A Delsarte–Yudin test of the 2-element subsets of 6 objects with all antipodes as a ground state of exp(−2r)/r on S⁴

N = 30 classical particles lie on the unit sphere in ℝ⁵, and r is the chord between two. The energy E sums exp(−2r)/r over all 435 pairs, and E₀ is its minimum. The candidate is the vectors in ℝ⁶ with 2 entries 4 and 4 entries −2, normalized, in the hyperplane of zero sum, together with their negatives.

Bounds are rounded outwards (lower ones down, upper ones up). Unlike other decimals, differences from a bound (also as percentages) use its printed value.

Each has squared length 48. Moving j of the positive entries, in C(2, j) C(4, j) ways, lowers the dot product by 36j, so the inner product of the unit vectors is 1 − (3/4)j. The negatives repeat each count with the opposite sign.

Write exp(−2r)/r as f(t), with t = x·y = 1 − r²/2. The zonal polynomials of S⁴ are P₁ = t, P₂ = (5t² − 1)/4, P₃ = (7t³ − 3t)/4, P₄ = (21t⁴ − 14t² + 1)/8, P₅ = (33t⁵ − 30t³ + 5t)/8, … Decimals are calculated from unrounded values, and then rounded.
t | partners n | f | P₂ | P₃ | P₄ | P₅
−1 | 1 | 0.0091578 | 1 | −1 | 1 | −1
−1/2 | 6 | 0.018072 | 1/16 | 5/32 | −19/128 | 7/256
−1/4 | 8 | 0.026771 | −11/64 | 41/256 | 53/2048 | −833/8192
1/4 | 8 | 0.070494 | −11/64 | −41/256 | 53/2048 | 833/8192
1/2 | 6 | 0.13534 | 1/16 | −5/32 | −19/128 | −7/256
So E/N = ½ Σ n f = 0.8539. The candidate's structure factors S_k = 1 + Σ n P_k are S₁ = 0, S₂ = 0, S₃ = 0, S₄ = 81/128, S₅ = 0, so it's a 3-design. Any configuration's S_k are sums of squares, and for h = Σ c_k P_k,
2E/N = 30c₀ − h(1) + Σ n (f − h) + Σ_(k≥1) c_k S_k.
A bound needs h ≤ f and c₁, c₂, … ≥ 0.

In an ideal 4-design, the 29 partners would have Σt = −1, Σt² = 5, Σt³ = −1, Σt⁴ = 11/7. Radau quadrature puts them at −1 and the roots of 7t² − 1, that is at −1, −0.378, 0.378, with weights 1, 14, 14. Let h touch f nearby. The divided differences of f at −1, −2/5, −2/5, 2/5, 2/5 are
order 0: 0.0091578, 0.021037, 0.021037, 0.10207, 0.10207
order 1: 0.019799, 0.032658, 0.1013, 0.27142
order 2: 0.021431, 0.085798, 0.21266
order 3: 0.045977, 0.15858
order 4: 0.080429
Newton's products expand as
t + 1 = 1 + P₁
(t + 1)(t + 2/5) = 3/5 + (7/5) P₁ + (4/5) P₂
(t + 1)(t + 2/5)² = 13/25 + (243/175) P₁ + (36/25) P₂ + (4/7) P₃
(t + 1)(t + 2/5)²(t − 2/5) = 61/875 + (47/125) P₁ + (272/375) P₂ + (4/5) P₃ + (8/21) P₄
So h = 0.071331 + 0.14389 P₁ + 0.14169 P₂ + 0.090615 P₃ + 0.03064 P₄. The slack f − h = (t + 1)(t + 2/5)²(t − 2/5)² f⁽⁵⁾(ξ)/120 is nonnegative, like every derivative of f. Hence E₀/N ≥ (30c₀ − h(1))/2 ≈ (30 × 0.071331 − 0.4782)/2, and
0.8308 ≤ E₀/N ≤ 0.8539.

These bounds differ by 0.0231, which is 5.0% of the 0.461 saved over random positions. Of the slack, 2.8% comes from t = −1/2, 8.0% from t = −1/4, 22.0% from t = 1/4, 25.0% from t = 1/2 and 42.2% from S₄. The candidate is not a ground state: numerical descent reaches a verified E/N ≤ 0.8361, which is below the candidate's E/N by 0.0178, or 77% of the gap. So 0.8308 ≤ E₀/N ≤ 0.8361.

Lower degrees give 0.56 (degree 1, contacts at −0.034), 0.70 (degree 2, contacts at −1, 0.143) and 0.812 (degree 3, contacts at −0.5, 0.333).